Temple's bound with a proved gap for a 13-site piece of the square lattice in the Hubbard model

The sites, with one orbital each, lie on a square grid:

 1   2   3   4
 5   6   7   8   9  10
                11  12  13

The 16 nearest-neighbour bonds are 1–2–3–4, 5–6–7–8–9–10, 11–12–13, 1–5, 2–6, 3–7, 4–8, 9–11 and 10–12. The Hamiltonian is H = −t Σ hᵢⱼ + U Σ nᵢ↑nᵢ↓, where hᵢⱼ = Σσ (c†ᵢσ cⱼσ + h.c.) hops along a bond. Here t = 1 and U = 4, so energies are in units of t.

With four electrons and total spin 0, this finite lattice model has 2,366 multiplets, with energies E₀ ≤ E₁ ≤ …. We bound E₀ from both sides, using only products of the Hamiltonian with vectors.

Bounds are rounded outwards: lower ones (including Temple's ρ) down, and upper ones (the mean energies) up. Differences and percentages come from the printed numbers.

Temple's inequality says that a state with mean energy m and variance σ² gives E₀ ≥ m − σ²/(ρ − m), provided that m < ρ ≤ E₁. It follows from ⟨(H − E₀)(H − ρ)⟩ ≥ 0. A Ritz value for E₁ is an upper bound, so it can't serve as ρ. But the repulsion is positive, so no level Eⱼ falls as U grows, and at U = 0 all are known. The one-electron levels are ±2.6779, ±2.2278, ±1.6407, ±0.8750, ±0.5696, ±0.2899 and 0. Listing their occupations from the lowest up, the free singlets begin:

level | occupations | energy
E₀ | 22 | −9.8114
E₁ | 211 | −9.2243
E₂ | 121 | −8.7742
E₃ | 202 | −8.6372
E₄ | 2101 | −8.4586
E₅ | 112 | −8.1871

The free E₁ gives ρ = −9.225, but at U = 4 the best trial state has m = −8.994478, which is above it. So start from E₂ ≥ −8.775 and raise U in steps, with the start and the steps planned from the numerical low spectrum up to the final U. Eⱼ ≥ x means that at most j levels lie below x, so finding i of them in a window under x leaves at most j − i below the window, there and at all larger U. Residuals verify each value to 10⁻⁴ (0.01 s in all, without the planning).

U | known | eigenvalues found below that | conclusion
1.65 | E₂ ≥ −8.775 | −8.7858 | E₁ ≥ −8.786

So ρ = −8.786 is valid at U = 4. The trial states are Lanczos vectors grown from the free ground singlet, which has Σ⟨nᵢ↑nᵢ↓⟩ = 0.0070 + 0.0374 + 0.0300 + 0.0059 + 0.0068 + 0.0359 + 0.0320 + 0.0226 + 0.0617 + 2×0.0323 + 0.0484 + 0.0019 = 0.3542, and so m ≈ −9.8114 + 4×0.3542. The tridiagonal matrix begins with −8.39, 0.06, 2.31, 4.76, 1.04 on its diagonal and 2.13, 3.21, 6.64, 4.82 beside it. Lehmann's bound is Temple's for the vector of the same Krylov space that makes it highest. Widths are shares of the 0.600 that m gains in all.

Lanczos steps | m ≥ E₀ | σ² | ρ − m | Temple | width | Lehmann | width
0 | −8.394 | 4.53 | −0.392 | no bound | – | no bound | –
1 | −8.900 | 0.552 | 0.114 | −13.8 | 817% | −13.5 | 767%
2 | −8.954 | 0.231 | 0.168 | −10.33 | 229% | −9.93 | 163%
3 | −8.978 | 0.0594 | 0.192 | −9.29 | 52% | −9.21 | 39%
4 | −8.986 | 0.0340 | 0.200 | −9.16 | 29% | −9.081 | 16%
6 | −8.9923 | 0.00551 | 0.2063 | −9.020 | 4.6% | −9.008 | 2.6%
8 | −8.9936 | 0.00185 | 0.2076 | −9.0026 | 1.5% | −8.9975 | 0.65%
10 | −8.9942 | 0.000751 | 0.2082 | −8.9979 | 0.62% | −8.9956 | 0.23%
12 | −8.99439 | 0.000264 | 0.20839 | −8.9957 | 0.22% | −8.99487 | 0.080%
15 | −8.994471 | 0.000035 | 0.208471 | −8.99464 | 0.028% | −8.994548 | 0.013%
20 | −8.994478 | 0.00000023 | 0.208478 | −8.994480 | 0.00033% | −8.994480 | 0.00033%

Taking E₀ ≈ −8.994478, after three steps the upper bound is off by 0.016 and Temple's by 0.30. The inequality allows the admixed states to sit at ρ, 0.208 above E₀, while their typical excitation energy σ²/(m − E₀) is 0.0594/0.016 ≈ 3.7. The numerical E₁ ≈ −8.446 in place of ρ would narrow Temple's last bracket by a factor of 2.63. Temple's result is −8.994480 ≤ E₀ ≤ −8.994478. This singlet is nondegenerate, with the next at least 0.208478 higher.